Replacing the long-range repulsion in [6]dendralene by a short-range lower bound

The molecule is C₁₂H₁₄, with the SMILES C=CC(=C)C(=C)C(=C)C(=C)C=C. Its 12 carbons, numbered in that order, have one π orbital each, and the 11 bonds are 1–2–3–4, 5–6, 7–8, 9–10, 11–12, 3–5, 5–7, 7–9 and 9–11. The Hamiltonian is H = −Σ tᵢⱼhᵢⱼ + U Σ nᵢ↑nᵢ↓ + Σ Vᵢⱼ(nᵢ − 1)(nⱼ − 1), where hᵢⱼ = Σσ (c†ᵢσ cⱼσ + h.c.) hops along a bond. The hopping tᵢⱼ is 2.2 eV on 2–3, 3–5, 5–7, 7–9 and 9–11, and 2.6 eV on the other bonds, with U = 11.26 eV. The geometry is idealized as flat, with bonds of 1.4 Å and 120° angles; 1–2–3–5, 2–3–5–7, 3–5–7–9, 5–7–9–11 and 7–9–11–12 are trans. The last sum has each pair of atoms once. At r Å apart, Vᵢⱼ is Ohno's form U/√(1 + (Ur/14.4)²) rounded to 0.01 eV, which at the shortest distances gives 7.59 eV at 1.40 Å, 5.25 eV at 2.425 Å and 4.68 eV at 2.80 Å.

E₀ is the lowest energy of this finite Pariser–Parr–Pople model with 12 π electrons. How much of the repulsion can a short-range model keep, while staying below it as an operator?

Bounds are rounded outwards (lower ones down, upper ones up), and the uniform repulsion W is rounded down. Errors come from the printed numbers.

Up to one-body terms the repulsion is ½Σᵢⱼ Vᵢⱼnᵢnⱼ, with Vᵢᵢ = U. Its rows for inequivalent atoms are:
atom 1: 11.26, 7.59, 5.25, 4.68, 3.67, 3.28, 2.87, 2.77, 2.31, 2.20, 1.95, 1.67
atom 2: 7.59, 11.26, 7.59, 5.25, 5.25, 4.68, 3.67, 3.28, 2.87, 2.77, 2.31, 1.95
atom 3: 5.25, 7.59, 11.26, 7.59, 7.59, 5.25, 5.25, 4.68, 3.67, 3.28, 2.87, 2.31
atom 4: 4.68, 5.25, 7.59, 11.26, 5.25, 3.67, 4.68, 5.25, 3.28, 2.77, 2.77, 2.20
atom 5: 3.67, 5.25, 7.59, 5.25, 11.26, 7.59, 7.59, 5.25, 5.25, 4.68, 3.67, 2.87
atom 6: 3.28, 4.68, 5.25, 3.67, 7.59, 11.26, 5.25, 3.67, 4.68, 5.25, 3.28, 2.77

Put xᵢ = nᵢ − 1, so that Σxᵢ = 0; all eigenvalues below are on such neutral vectors. If V − W is positive semidefinite on them, dropping ½x·(V − W)x can only lower the energy. This is Onsager's argument, and it leaves the repulsion W and a one-body potential. The simpler model's ground state, tried in the full H, also gives an upper bound. A uniform on-site W can be as large as V's least eigenvalue, 1.699 eV, whose charge pattern is (0.07, −0.19, 0.39, −0.12, −0.51, 0.17, 0.51, −0.17, −0.39, 0.12, 0.19, −0.07). With W = 1.69 eV, the dropped term's mean in H's numerical ground state is spread over V's eigenvectors as follows.

eigenvalue v | ⟨x²⟩ along it | ½(v − 1.69)⟨x²⟩
1.699 | 0.6397 | 0.003
2.013 | 0.6901 | 0.111
2.654 | 0.6746 | 0.325
3.611 | 0.6272 | 0.602
3.888 | 0.5327 | 0.585
4.907 | 0.4997 | 0.804
6.154 | 0.1679 | 0.375
7.140 | 0.1314 | 0.358
9.872 | 0.1980 | 0.810
11.929 | 0.0651 | 0.333
20.627 | 0.0172 | 0.163

A small semidefinite program then chooses, for each of three ranges, a W that is positive semidefinite on neutral vectors and makes that mean nearly least, and V − W ⪰ 0 is checked exactly after rounding. The table has one entry of each symmetry class where some W isn't 0.

atom or pair | V | W on-site | W up to one bond | W up to two bonds
1 | 11.26 | 5.31 | 7.18 | 6.95
2 | 11.26 | 0.49 | 5.64 | 4.90
3 | 11.26 | 1.33 | 3.58 | 5.48
4 | 11.26 | 3.09 | 3.93 | 4.64
5 | 11.26 | 1.19 | 3.34 | 5.17
6 | 11.26 | 4.33 | 4.27 | 4.66
1–2 | 7.59 | 0 | 3.01 | 2.47
2–3 | 7.59 | 0 | 1.34 | 2.26
3–4 | 7.59 | 0 | 0.80 | 1.64
3–5 | 7.59 | 0 | 1.08 | 2.68
5–6 | 7.59 | 0 | 0.92 | 1.52
5–7 | 7.59 | 0 | 1.11 | 2.29
1–3 | 5.25 | 0 | 0 | 0.72
2–4 | 5.25 | 0 | 0 | 0.06
2–5 | 5.25 | 0 | 0 | 0.27
3–6 | 5.25 | 0 | 0 | 0.93
3–7 | 5.25 | 0 | 0 | 0.67
4–5 | 5.25 | 0 | 0 | 0.72
5–8 | 5.25 | 0 | 0 | 0.57

Each interacting model's energy is certified by Barta's inequality in Lieb's cone of spin-reflection-positive states, in about 12 s. The best determinant found gives −23.496 eV, which is 1.964 eV above the last row's upper bound. Errors are measured from that bound, as shares of this correlation energy.

W | largest eigenvalue of V − W | dropped term's mean in H's state | Σ⟨nᵢ↑nᵢ↓⟩ in the simpler model | E₀ ≥ | E₀ ≤ | lower bound's error
none (Hartree) | 20.63 | 8.056 | 3.00 | −35.419 | −23.277 | 507%
uniform on-site | 18.94 | 4.469 | 2.61 | −30.683 | −24.522 | 266%
on-site | 18.43 | 2.712 | 2.35 | −28.576 | −24.958 | 159%
up to one bond | 12.85 | 1.455 | 2.27 | −27.059 | −25.282 | 81%
up to two bonds | 11.11 | 0.836 | 2.20 | −26.380 | −25.356 | 47%
all of V | 0.00 | 0.000 | 2.12 | −25.461 | −25.460 | –

Cutting V off in the fluctuations x, while keeping the one-body potential, isn't safe. Taking U alone or U and the bonds' Vᵢⱼ as W leaves least eigenvalues of −9.56 and −11.36 eV in V − W, and gives energies of about −14.676 and −29.051 eV, the first of which is above E₀.